Which operators carry a lower bound: two Ge–N π bonds and one lone pair of GeN⁻ at 1.64 Å

GeN⁻, with its nuclei 1.64 Å apart along z. We keep 6 electrons in 5 localized RHF/def2-SVP orbitals, and freeze the other 34. Filled in the mean field: 1 = s(Ge), 2 = πx(Ge–N), 3 = πy(Ge–N). Empty: 4 = πx*(Ge–N), 5 = πy*(Ge–N).

Let a_p and b_p remove an up and a down electron from orbital p, and E_pq = a_p†a_q + b_p†b_q. Then H = Σ h_pq E_pq + ½ Σ (pq|rs) (E_pq E_rs − δ_qr E_ps) is defined by these rounded integrals, with h_pq = h_qp and (pq|rs) = (qp|rs) = (rs|pq). Any others are set to zero. That can drop small repulsion integrals, apart from their mean field, which we add to h. With that and the rounding, this H is only a model of the active space. Energies are in millihartree.
h11 = −1644, h22 = −1785, h33 = −1785, h44 = −1537, h55 = −1537, h24 = 198, h35 = 198
(11|11) = 413, (11|22) = 258, (11|33) = 258, (11|44) = 303, (11|55) = 303, (22|22) = 426, (22|33) = 390, (22|44) = 389, (22|55) = 360, (33|33) = 426, (33|44) = 360, (33|55) = 389, (44|44) = 388, (44|55) = 356, (55|55) = 388
(12|12) = 19, (13|13) = 19, (14|14) = 47, (15|15) = 47, (23|23) = 18, (24|24) = 124, (25|25) = 12, (34|34) = 12, (35|35) = 124, (45|45) = 16
(11|24) = 55, (11|35) = 55, (22|24) = −102, (22|35) = −91, (33|24) = −91, (33|35) = −102, (44|24) = −65, (44|35) = −62, (55|24) = −62, (55|35) = −65
(12|14) = 29, (13|15) = 29, (23|25) = −5, (23|34) = −5, (23|45) = 15, (24|35) = 100, (25|34) = 12, (25|45) = −2, (34|45) = −2

E₀ is the lowest energy of this finite-basis H for 6 electrons with total spin 0. ⟨H⟩ is linear in the moments γ_pq = ⟨E_pq⟩ and Γ(pq|rs) = ⟨E_pq E_rs⟩ − δ_qr γ_ps, the spin-free one- and two-electron reduced density matrices (RDMs). As H is real, we can take the state to be real, with γ_pq = γ_qp and Γ(pq|rs) = Γ(rs|pq) = Γ(qp|sr). Minimizing ⟨H⟩ over all values of the moments that meet a chosen set of necessary conditions is a semidefinite program, and gives a lower bound (the variational 2-RDM method, or bootstrap).

Our operators are the excitations E_pq, the triplet excitations M_pq = √6 b_p†a_q, the singlet pairs S_pq = b_q a_p + b_p a_q, the triplet pairs T_pq = √6 a_q a_p, the hole pairs S† and T†, and c_p = √2 a_p and c†. The square roots only clear fractions. Averaging a state over all directions of its spin leaves γ and Γ unchanged, so we always do so, for trial states too. Then γ and Γ determine the averages of our operators' products. Normal ordering gives
⟨E_pq†E_rs⟩ = δ_pr γ_qs + Γ(qp|rs)
⟨M_pq†M_rs⟩ = 3δ_pr γ_qs − Γ(qp|rs) − 2Γ(qs|rp)
⟨S_pq†S_rs⟩ = Γ(pr|qs) + Γ(ps|qr)
⟨T_pq†T_rs⟩ = Γ(pr|qs) − Γ(ps|qr)
For holes, add 2δ_pq w_rs + 2δ_rs w_pq − δ_ps w_rq − δ_rq w_ps to each Γ(pq|rs), where w = δ − γ.

The N-representability conditions that we impose are:
- Sum rules, two for the number of electrons and one for the total spin: R = Σ γ_pp − 6, R_pq = Σ_r Γ(pq|rr) − 5γ_pq and V_pq = Σ_r Γ(pr|rq) + γ_pq are zero.
- Box bounds: 0 ≤ γ_pp ≤ 2, 0 ≤ Γ(pp|qq) ≤ 4, and any other γ is within ±1 and Γ within ±2.
- ⟨A†A⟩ ≥ 0 for each single operator A above.
- The square O†O has ⟨O†O⟩ ≥ 0 for every real combination O of the operators in a chosen basis, so that their moment matrix ⟨A†B⟩ is positive semidefinite. It has a block for each type of operator, and the constant 1 counts as type E. Complete blocks give the P (S, T), Q (S†, T†) and G (E, M) conditions.

This H is small enough to diagonalize, so we do that first. To make a trial state, we take the main kets of the exact lowest state, and optimize and round their amplitudes. This trial state, which we don't normalize, gives an upper bound. In its kets, pq creates the singlet pair a_p†b_q† + a_q†b_p†, and pp creates a_p†b_p†.
ψ = 100|11 22 33⟩ − 18|11 22 55⟩ − 18|11 33 44⟩ + 7|11 44 55⟩ − 6|11 24 35⟩ + 5|11 23 45⟩ − 5|22 33 44⟩ − 5|22 33 55⟩ − 2|11 22 44⟩ − 2|11 33 55⟩ + |11 24 55⟩ + |11 35 44⟩ − |22 35 44⟩ − |24 33 55⟩
Its energy is U ≈ −5735.704, and its correlation energy, counted from its first ket, is 85. The orbitals hold 1.99, 1.90, 1.90, 0.11 and 0.11 electrons, each rounded separately. By the gap we mean U minus the lower bound, and by a gain or loss a rise or fall of the lower bound. We also use E₀ to judge our progress and decide when to stop.

We start with all 111 operators in the basis. The bound is then −5741.53, and the gap is 5.83. Adding the T1 and T2 conditions as well, ⟨O†O + OO†⟩ ≥ 0 for every cubic O, would leave 1.969. The question is which of our operators the bound needs, if we let the gap grow to a limit of about 15. Choices are made before rounding, and ties or very near ties are broken arbitrarily. Gains, losses and computed bounds follow from the rounded gaps, so a very small gain or loss shows as zero. Moments, matrix entries, weights and other diagnostics are each rounded from unrounded values, so they can disagree in the last digits, or show as zero when small. Numbers are computed in floating point unless they are called proved. Proved bounds are rounded outwards, and the windows between them come from the printed numbers, as do percentages. By the minimizer we mean the optimal moments, taken near their analytic centre if they aren't unique.

Leaving aside the smallest blocks:
block | operators | gap without it | gap with no other block
E | 26 | 220.6 | 54.8
M | 25 | 7.47 | 798
S | 15 | 6.50 | 1825
S† | 15 | 16.60 | 1670
T | 10 | 5.83 | 3860
T† | 10 | 6.57 | 3839

The dual solution is a certificate: it writes ⟨H⟩ as the bound plus nonnegative terms, such as weighted squares. A term's slack is its value in ψ, so the slacks add up to the gap and show where the bound, or ψ, falls short. In a tight certificate, an operator's square can therefore have a large weight only if the operator nearly annihilates ψ. A certificate's split into squares isn't unique, so squares that we quote in different places can come from different splits.

These are some of the certificate's main squares:
weight | operator | slack
166 | S11† + 0.09 S24† + 0.09 S35† + 0.07 S44† + … | 0.4
157 | E24 + 0.59 E35 − 0.55 E33 + 2 + … | 2.2
103 | E35 − 0.41 E22 − 0.32 E44 + 1.26 + … | 1.0
90 | M22 + M33 + 0.93 M44 + 0.93 M55 + … | 0.1
16 | S33† + 0.38 S22† − 0.25 S35† + 0.21 S55† + … | 0.1
3.6 | M24 + M35 − 0.3 M44 − 0.3 M55 + … | 0.04
To see why S11† and S44† go together, note that S11†|22 33 44⟩ = S44†|11 22 33⟩. These kets have amplitudes −5 and 100 in ψ, so they cancel in S11† + 0.05 S44†. Its square averages to 0.011 in ψ, against 0.019 for S11† alone.
The sum E22 + E44 counts the electrons in πx(Ge–N) and πx*(Ge–N) together, and that number fluctuates much less than its parts: its variance is 0.013 in ψ, against 0.16 for E22 alone.
Note that S33†|11 22 55⟩ = S55†|11 22 33⟩. These kets have amplitudes −18 and 100 in ψ, so they cancel in S33† + 0.18 S55†. Its square averages to 0.0076 in ψ, against 0.14 for S33† alone.

We first remove the whole of blocks T, c and c†, which leaves a gap of 5.83. We then try removing each operator in turn, and drop E11, E12, E13, E14, E15, E21, E31, E41, E43, E51, E52, M11, M12, M13, M14, M15, M21, M23, M25, M31, M32, M34, M41, M43, M45, M51, M52, M54, S12, S13, S14, S15, S23, S24, S25, S34, S35, S45, S25†, S34†, T12†, T13†, T14†, T15†, T23†, T25†, T34† and T45†, which add little. That leaves a gap of 5.87. From here we remove one operator at a time. Removing an operator is like adding an infinite ε to its diagonal entry in the moment matrix. As ε grows, the bound falls at the rate Z, the operator's diagonal entry in the certificate's Gram matrix. But Z shrinks as other operators take over, at first over the range r = −Z/(dZ/dε). So Zr is a rough guide to the loss. It is usually too low, and far too low if the others can't take over fully. One extra solve gives Z and r for every operator, from the interior-point solver's Hessian on the central path at a barrier weight of gap/200. The first time, we try every removal by solving again. After that we try the four with the least Zr, five at random, and those that lost least when last tried. We take the one that loses least, and the tables show it with a random sample of the others that we tried.

With 43 operators left, the gap is 5.87. We try 43 removals, and show 8.
operator | Z | r | Zr | loss
E23 | 14 | 0.023 | 0.32 | 0.43
E55 | 39 | 0.064 | 2.5 | 136.8
M33 | 43 | 0.0030 | 0.13 | 0.18
S11 | 0.078 | 2.0 | 0.16 | 0.23
S22 | 0.30 | 0.89 | 0.27 | 0.62
S33 | 0.30 | 0.89 | 0.27 | 0.62
S12† | 17 | 0.0095 | 0.16 | 0.07
S14† | 43 | 0.0094 | 0.40 | 0.07
We remove S12†, which puts a singlet pair into s(Ge) and πx(Ge–N). That makes the constant matter more: its loss rises from 230.8 to 351.
The new minimizer has γ44 = 0.128 (0.106 in ψ) and Γ(14|41) = −0.116 (−0.101 in ψ; coefficient 47 in ⟨H⟩, counting every term with this moment). For A = S14† and B = S12†,
⟨A†A⟩ = 2 − γ11 − γ44 + Γ(11|44) + Γ(14|41) = 0
⟨A†B⟩ = −γ24 + Γ(11|24) + Γ(12|41) = −0.0051, ⟨B†B⟩ = 2 − γ11 − γ22 + Γ(11|22) + Γ(12|21) = 0.008
So O = A + 0.5B has ⟨O†O⟩ = −0.0031, against 0.0038 in ψ.

Next we remove S14†, which leaves a gap of 5.94.

With 41 operators left, the gap is 5.94. We try 14 removals, and show 8.
operator | Z | r | Zr | loss
E32 | 14 | 0.019 | 0.27 | 0.42
E33 | 73 | 0.12 | 8.8 | 455
M33 | 70 | 0.028 | 2.0 | 2.69
M55 | 64 | 0.020 | 1.3 | 2.17
S11 | 0.074 | 2.0 | 0.15 | 0.22
S13† | 10 | 0.012 | 0.12 | 0.08
S35† | 3.2 | 0.10 | 0.32 | 116.3
S55† | 1.8 | 2.4 | 4.3 | 14.46
We remove S13†, which puts a singlet pair into s(Ge) and πy(Ge–N). That makes the constant matter more: its loss rises from 351 to 492.
The new minimizer has γ55 = 0.130 (0.106 in ψ) and Γ(15|51) = −0.120 (−0.101 in ψ; coefficient 47 in ⟨H⟩). For A = S15† and B = S13†,
⟨A†A⟩ = 2 − γ11 − γ55 + Γ(11|55) + Γ(15|51) = 0
⟨A†B⟩ = −γ35 + Γ(11|35) + Γ(13|51) = −0.0073, ⟨B†B⟩ = 2 − γ11 − γ33 + Γ(11|33) + Γ(13|31) = 0.009
So O = A + 0.6B has ⟨O†O⟩ = −0.0055, against 0.0037 in ψ.

Next we remove S15†, which leaves a gap of 6.02.

With 39 operators left, the gap is 6.02. We try 8 removals, and show 5.
operator | Z | r | Zr | loss
E23 | 15 | 0.017 | 0.26 | 0.40
E24 | 151 | 1.1 | 166 | 215.1
M55 | 76 | 0.033 | 2.5 | 2.72
S11 | 0.072 | 2.0 | 0.14 | 0.23
S44 | 4.9 | 0.062 | 0.30 | 0.93
We remove S11, which takes a singlet pair from s(Ge). That makes S44† matter more: its loss rises from 14.98 to 93.2.
The new minimizer has Γ(24|24) = −0.3753 (−0.346 in ψ; coefficient 124 in ⟨H⟩), Γ(11|11) = 1.98, Γ(12|12) = 0.027, Γ(13|13) = 0.03, Γ(14|14) = −0.1184, Γ(22|22) = 1.839, Γ(23|23) = 0.021, Γ(33|33) = 1.84, Γ(34|34) = −0.055 and Γ(44|44) = 0.0829. For O = S44 + 0.2 S22 + 0.06 S11 + 0.03 S33,
⟨O†O⟩ = 2Γ(44|44) + 0.08Γ(22|22) + 0.0072Γ(11|11) + 0.0018Γ(33|33) + 0.8Γ(24|24) + 0.24Γ(14|14) + 0.12Γ(34|34) + 0.048Γ(12|12) + 0.024Γ(23|23) + 0.0072Γ(13|13) = 0.3305 (diagonal) − 0.3332 (cross terms) = −0.0027, against 0.011 in ψ.

With 38 operators left, the gap is 6.25. We try 11 removals, and show 8.
operator | Z | r | Zr | loss
E23 | 15 | 0.018 | 0.27 | 0.44
E25 | 29 | 0.043 | 1.2 | 2.38
E32 | 15 | 0.018 | 0.27 | 0.44
M44 | 77 | 0.033 | 2.5 | 2.74
S22 | 0.23 | 1.0 | 0.23 | 0.55
S44 | 3.9 | 0.062 | 0.24 | 0.74
S55 | 3.9 | 0.062 | 0.24 | 0.74
T35† | 17 | 0.060 | 1.0 | 1.93
We remove E23, which moves an electron from πy(Ge–N) to πx(Ge–N).
The new minimizer has Γ(23|54) = −0.126 (−0.104 in ψ; coefficient 30 in ⟨H⟩), Γ(34|54) = 0.017 (−0.001 in ψ; coefficient −4 in ⟨H⟩), Γ(34|43) = −0.127 (−0.096 in ψ; coefficient 12 in ⟨H⟩), γ33 = 1.884, γ44 = 0.129, γ55 = 0.121, Γ(23|32) = −1.756, Γ(23|43) = 0.004 and Γ(45|54) = −0.004. For O = E34 − 0.9 E45 − 0.8 E23,
⟨O†O⟩ = [γ44 + Γ(34|43)] + 0.81[γ55 + Γ(45|54)] + 0.64[γ33 + Γ(23|32)] − 1.8Γ(34|54) − 1.6Γ(23|43) + 1.44Γ(23|54) = 0.002 + 0.095 + 0.082 − 0.031 − 0.006 − 0.181 = −0.039, against 0.019 in ψ.

With 37 operators left, the gap is 6.69. We try 9 removals, and show 6.
operator | Z | r | Zr | loss
E32 | 29 | 0.20 | 5.8 | 4.42
E42 | 17 | 3.1 | 53 | 80.3
E45 | 0.80 | 0.24 | 0.19 | 0.80
S22 | 0.20 | 1.2 | 0.24 | 0.67
S33 | 0.29 | 1.0 | 0.29 | 0.79
S44 | 2.9 | 0.077 | 0.22 | 0.80
We remove S22, which takes a singlet pair from πx(Ge–N).
The new minimizer has Γ(25|25) = −0.15 (−0.04 in ψ; coefficient 12 in ⟨H⟩), Γ(34|34) = −0.14 (−0.04 in ψ; coefficient 12 in ⟨H⟩), Γ(45|45) = −0.001 (0.017 in ψ; coefficient 16 in ⟨H⟩), Γ(22|22) = 1.86, Γ(23|23) = 0.06, Γ(24|24) = −0.38, Γ(33|33) = 1.86, Γ(35|35) = −0.37, Γ(44|44) = 0.088 and Γ(55|55) = 0.085. For O = S44 + S55 + 0.3 S22 + 0.3 S33,
⟨O†O⟩ = 2Γ(44|44) + 2Γ(55|55) + 0.18Γ(22|22) + 0.18Γ(33|33) + 4Γ(45|45) + 1.2Γ(24|24) + 1.2Γ(34|34) + 1.2Γ(25|25) + 1.2Γ(35|35) + 0.36Γ(23|23) = 1.02 (diagonal) − 1.23 (cross terms) = −0.21, against 0.11 in ψ.

With 36 operators left, the gap is 7.36. We try 8 removals, and show 7.
operator | Z | r | Zr | loss
E45 | 0.80 | 0.28 | 0.22 | 0.55
M53 | 0.48 | 1.9 | 0.91 | 2.00
S33 | 0.22 | 0.73 | 0.16 | 0.20
S44 | 0.57 | 0.16 | 0.091 | 0.20
S55 | 3.9 | 0.047 | 0.18 | 0.20
S22† | 23 | 0.14 | 3.2 | 98.8
S23† | 28 | 0.12 | 3.4 | 1.65
We remove S44, which takes a singlet pair from πx*(Ge–N).
The new minimizer has Γ(45|45) = −0.018 (0.02 in ψ; coefficient 16 in ⟨H⟩), Γ(34|34) = −0.16 (−0.04 in ψ; coefficient 12 in ⟨H⟩), Γ(35|35) = −0.380 (−0.346 in ψ; coefficient 124 in ⟨H⟩), Γ(33|33) = 1.86, Γ(44|44) = 0.08 and Γ(55|55) = 0.078. For O = S55 + 0.5 S44 + 0.2 S33,
⟨O†O⟩ = 2Γ(55|55) + 0.5Γ(44|44) + 0.08Γ(33|33) + 2Γ(45|45) + 0.8Γ(35|35) + 0.4Γ(34|34) = 0.156 + 0.040 + 0.149 − 0.036 − 0.304 − 0.064 = −0.059, against 0.074 in ψ.

Next we remove these, with the gap after each: S33 → 7.56; S55 → 7.56.

With 33 operators left, the gap is 7.56. We try 10 removals, and show 8.
operator | Z | r | Zr | loss
E25 | 25 | 0.014 | 0.35 | 1.58
E34 | 22 | 0.029 | 0.64 | 1.42
E42 | 17 | 3.0 | 51 | 79.9
M33 | 80 | 0.051 | 4.1 | 7.79
M55 | 79 | 0.030 | 2.4 | 9.44
S35† | 3.0 | 0.13 | 0.39 | 116.0
T24† | 15 | 0.030 | 0.45 | 1.07
T35† | 6.4 | 0.051 | 0.33 | 1.07
We remove T24†, which puts a triplet pair into πx(Ge–N) and πx*(Ge–N).
The new minimizer has Γ(23|45) = −0.07 (−0.01 in ψ; coefficient 30 in ⟨H⟩) and γ55 = 0.124 (0.106 in ψ). For A = T24† and B = T35†,
⟨A†A⟩ = 6 − 3γ22 − 3γ44 + Γ(22|44) − Γ(24|42) = 0
⟨A†B⟩ = Γ(23|45) − Γ(25|43) = −0.07, ⟨B†B⟩ = 6 − 3γ33 − 3γ55 + Γ(33|55) − Γ(35|53) = 0.00
So O = A + B has ⟨O†O⟩ = −0.14, against 0.010 in ψ.

Next we remove T35†, which leaves a gap of 8.63.

With 31 operators left, the gap is 8.63. We try 9 removals, and show 6.
operator | Z | r | Zr | loss
E34 | 20 | 0.012 | 0.24 | 0.81
E45 | 1.5 | 0.30 | 0.45 | 16.25
E55 | 59 | 0.14 | 8.3 | 378
M33 | 76 | 0.039 | 3.0 | 6.72
S45† | 1.0 | 1.0 | 1.0 | 1.43
S55† | 2.1 | 3.0 | 6.3 | 116.6
We remove E34, which moves an electron from πx*(Ge–N) to πy(Ge–N).
The new minimizer has Γ(25|43) = −0.20 (0.00 in ψ; coefficient 24 in ⟨H⟩), γ44 = 0.13, γ55 = 0.12, Γ(25|52) = −0.12 and Γ(34|43) = −0.13. For O = E25 + E34,
⟨O†O⟩ = [γ55 + Γ(25|52)] + [γ44 + Γ(34|43)] + 2Γ(25|43) = 0.00 + 0.00 − 0.40 = −0.40, against 0.019 in ψ.

With 30 operators left, the gap is 9.44. We try 8 removals, and show 5.
operator | Z | r | Zr | loss
E25 | 31 | 0.018 | 0.56 | 0.53
E45 | 1.4 | 0.26 | 0.36 | 27.0
M42 | 0.56 | 2.0 | 1.1 | 2.30
S23† | 28 | 0.13 | 3.6 | 1.69
S35† | 14 | 0.19 | 2.7 | 172.9
We remove E25, which moves an electron from πy*(Ge–N) to πx(Ge–N).
The new minimizer has Γ(25|45) = 0.15 (0.00 in ψ; coefficient −4 in ⟨H⟩), γ44 = 0.13, γ55 = 0.12, Γ(25|52) = −0.12 and Γ(45|54) = 0.01. For O = E25 − 0.7 E54,
⟨O†O⟩ = [γ55 + Γ(25|52)] + 0.49[γ44 + Γ(45|54)] − 1.4Γ(25|45) = 0.000 + 0.069 − 0.210 = −0.141, against 0.065 in ψ.

With 29 operators left, the gap is 9.97. We try 10 removals, and show 6.
operator | Z | r | Zr | loss
E33 | 82 | 0.20 | 16 | 532
E45 | 1.5 | 0.27 | 0.41 | 26.5
E54 | 27 | 0.19 | 5.1 | 17.24
M44 | 72 | 0.024 | 1.7 | 127.6
S22† | 19 | 0.11 | 2.1 | 119.4
S23† | 27 | 0.13 | 3.5 | 1.58
We remove S23†, which puts a singlet pair into πx(Ge–N) and πy(Ge–N).
The new minimizer has Γ(22|33) = 3.52 (3.65 in ψ) and Γ(24|35) = −0.45 (−0.33 in ψ; coefficient 200 in ⟨H⟩). For A = S23† and B = S45†,
⟨A†A⟩ = 2 − γ22 − γ33 + Γ(22|33) + Γ(23|32) = 0
⟨A†B⟩ = Γ(24|35) + Γ(25|34) = −0.42, ⟨B†B⟩ = 2 − γ44 − γ55 + Γ(44|55) + Γ(45|54) = 1.82
So O = A + 0.2B has ⟨O†O⟩ = −0.10, against 0.006 in ψ.

Next we remove S45†, which leaves a gap of 11.55.

Every removal that we try now would take the gap past our limit, so we stop. A check of all the removals shows that the cheapest, of M42, would raise it to 19.79. We end with these 27 operators, for which the bound is −5747.25 and the gap is 11.55:
Block E: 1, E22, E24, E32, E33, E35, E42, E44, E45, E53, E54, E55
Block M: M22, M24, M33, M35, M42, M44, M53, M55
Block S†: S11†, S22†, S24†, S33†, S35†, S44†, S55†

Losses don't add. Two operators that can stand in for each other lose more together than the sum, and two that need each other lose less. We try a random 40 of the 213 pairs that share an orbital or a block. These are the three that lose most relative to the sum, the two that lose least, and two more at random:
A | B | without A | without B | without both
E32 | M35 | 19.3 | 20.9 | 90.6
E35 | E53 | 243.8 | 98.5 | 1290
E53 | E55 | 98.5 | 434 | 545
M22 | M44 | 138.8 | 128.9 | 143.7
M24 | M42 | 20.3 | 8.24 | 191.3
M33 | M55 | 138.9 | 128.9 | 143.7
S35† | S55† | 193.2 | 124.8 | 316

For comparison, a greedy search upwards from an empty basis picks these, with the gap after each: E11, E24, E33 and E35 → 2746; E22 → 2174; E42 → 1687; E53 → 1422; the constant → 1187; M12, M14 and M21 → 908; M41 → 817; S13† and S15† → 690; M13, M15, M31 and M51 → 452; S24 and S35 → 364; S22, S33, S44 and S55 → 205.2; T25† and T34† → 144.9; T23† → 121.3.

For a proof in whole numbers, we take the conditions that we chose, and leave out operators or split blocks wherever that loses little. We then search for whole numbers near their sum-of-squares certificate for 20⟨H⟩, by lattice reduction and simulated annealing, having found nothing good enough for 2⟨H⟩, 4⟨H⟩ or 10⟨H⟩. Each Gram matrix Z below is given by its lower triangle. It is positive semidefinite, since in Gaussian elimination every pivot is positive, and so Σ Z_AB ⟨A†B⟩ ≥ 0.

1: 23399
E24: 7494 2830
E35: 7073 1884 2817
E22: −6207 −1939 −1837 1839
E33: −5729 −1887 −1775 1321 1608
E44: −4901 −1541 −1441 1500 994 1241
E55: −4422 −1491 −1373 921 1343 665 1168
E53: 2848 947 881 −743 −711 −589 −554 358
E42: 2777 867 933 −725 −693 −573 −539 347 348
Pivots: 23399, 430, 341, 167, 0.09, 4.2, 1.7, 0.48, 0.62

E32: 802
E54: 762 742
E45: 60 84 46
Pivots: 802, 18, 1.0

M55: 2178
M22: 2075 1991
M33: 1994 1906 1860
M44: 1901 1821 1740 1669
M35: 452 459 453 418 303
M24: 399 398 438 357 215 280
M53: −117 −119 −119 −108 −75 −60 19
M42: −89 −90 −98 −81 −60 −65 16 16
Pivots: 2178, 14, 32, 2.1, 102, 30, 0.03, 0.01

S11†: 3151
S22†: 95 339
S24†: 290 −66 310
S33†: 95 90 −50 260
S35†: 290 −50 240 −116 219
S44†: 235 89 −19 60 −20 43
S55†: 235 60 −20 67 −24 38 37
Pivots: 3151, 336, 267, 229, 3.7, 0.02, 0.04

Single squares, with |O|² = O†O: 624|E34|² + 1160|E25|² + 362|S23†|² + 808|S14†|²
Sum rules: −12136 R + 860 R11 + 4308 R22 + 2200 R24 + 4300 R33 + 2200 R35 + 4392 R44 + 5200 R55 − 3032 V11 + 3408 V22 + 1160 V24 + 3412 V33 + 1160 V35 + 3164 V44 + 3972 V55
Subtract the averages of all these from 20⟨H⟩. For example, these coefficients of 20⟨H⟩ split as follows:
Γ(12|21): 380 = 376 (sum rules) + 4 (remainder)
Γ(13|31): 380 = 380 (sum rules)
Γ(23|32): 360 = 362 (single squares) + 802 (E) − 7624 (M) + 6820 (sum rules)
Γ(24|24): 2480 = 1734 (E) + 390 (M) + 356 (S†)
Γ(24|35): 4000 = 3760 (E) + 240 (M)
Γ(35|35): 2480 = 1762 (E) + 450 (M) + 268 (S†)
The remainder is −114933 + γ55 − 8Γ(11|22) + 4Γ(12|21) + 4Γ(22|44) + 7Γ(33|55) + 4Γ(44|44), which by the box bounds is at least −114973.
So E₀ ≥ −114973/20. The computed bound was −5747.25, so this shorter proof gives up 1.40.

With the trial state, we have proved −5748.65 ≤ E₀ ≤ −5735.70, a window of 12.95, or 15% of ψ's correlation energy. Our earlier diagonalization gave E₀ ≈ −5736.32, so the lower bound is off by 12.33 and the upper by 0.62.